A particle in a convex quadrilateral

The vertices are A(0, 0), B(10, 4), C(6, 7) and D(0, 2). Bound the lowest eigenvalue λ of the continuum −∇² with hard walls.

Bounds are rounded outwards (lower ones down, upper ones up), and mean energies are rounded up. Gaps come from the printed bounds.

Each side has a linear function d that vanishes on it, and a point's distance from it is d/|∇d|.

side | function | length | value at (5, 4) | length/distance
AB | d₁ = 5y − 2x | 2√29 | 10 | 29/5
BC | d₂ = 46 − 3x − 4y | 5 | 15 | 5/3
CD | d₃ = 5x + 12 − 6y | √61 | 13 | 61/13
DA | d₄ = x | 2 | 5 | 2/5

The area is S = 29, the perimeter P = 25.581, and the last column adds up to Q = 12.559. As 38d₁ + 13d₂ + 23d₃ = 874, the inradius is R ≤ 874/(38√29 + 65 + 23√61) ≤ 1.946. With j = 2.4048255… the first zero of J₀, the classical inequalities for convex regions give:

name | inequality | bound
Hersch | λ ≥ (π/2R)² | 0.6515
Makai | λ ≥ (πP/4S)² | 0.4799
Faber–Krahn | λ ≥ πj²/S | 0.6264
Pólya–Szegő | λ ≤ j²Q/2S | 1.253
Pólya | λ ≤ (πP/2S)² | 1.920

Next, |∇ψ|² = (∂yψ)² + (∂xψ)². The longest chords in these directions are (23/5)×(0, 1) (between C and (6, 12/5)) and (38/5)×(1, 0) (between B and (12/5, 4)). On a chord t×v, the squared derivative along v costs at least π²/t², so λ ≥ π²(25/529 + 25/1444) ≥ 0.6373.

Barta's bound is the infimum of −∇²φ/φ for a positive φ. With φ = d₁^0.85 d₂^0.6 d₃^0.8 d₄^0.15 that ratio is

3.6975/d₁² + 6/d₂² + 9.76/d₃² + 0.1275/d₄² + 14.28/(d₁d₂) + 54.4/(d₁d₃) + 0.51/(d₁d₄) − 8.64/(d₂d₃) + 0.54/(d₂d₄) − 1.2/(d₃d₄).

Exact Bernstein coefficients on 25 triangles show it to be at least 0.56. At (5.7, 4.6), where d = (11.6, 10.5, 12.9, 5.7), it is 0.5619. This bound is below Hersch's.

Crouzeix–Raviart elements prove λ₂ ≥ 1.60, so Temple's bound is mean − variance/(1.60 − mean). The trial states are d₁d₂d₃d₄ times a polynomial. The mean energy and variance below belong to the polynomial that is best for Temple, and Rayleigh's upper bound has its own.

degree | terms | mean | variance | Temple | Rayleigh | gap/Rayleigh | time
0 | 1 | 1.130 | 0.725 | no bound | 1.130 | – | 5 ms
1 | 3 | 1.0419 | 0.1222 | 0.822 | 1.035 | 21% | 7 ms
2 | 6 | 1.0164 | 0.0261 | 0.971 | 1.007 | 3.6% | 8 ms
4 | 15 | 1.0051 | 0.00453 | 0.9974 | 1.0022 | 0.48% | 20 ms
6 | 28 | 1.0023 | 0.0013 | 1.0001 | 1.0021 | 0.20% | 20 ms
8 | 45 | 1.0025 | 0.00090 | 1.0009 | 1.0020 | 0.11% | 40 ms

Lehmann–Goerisch with 541 quintic finite-element functions gives 1.001995 ≤ λ ≤ 1.001996. At D, with 129.8°, ψ grows as r^1.39, but these polynomials as r².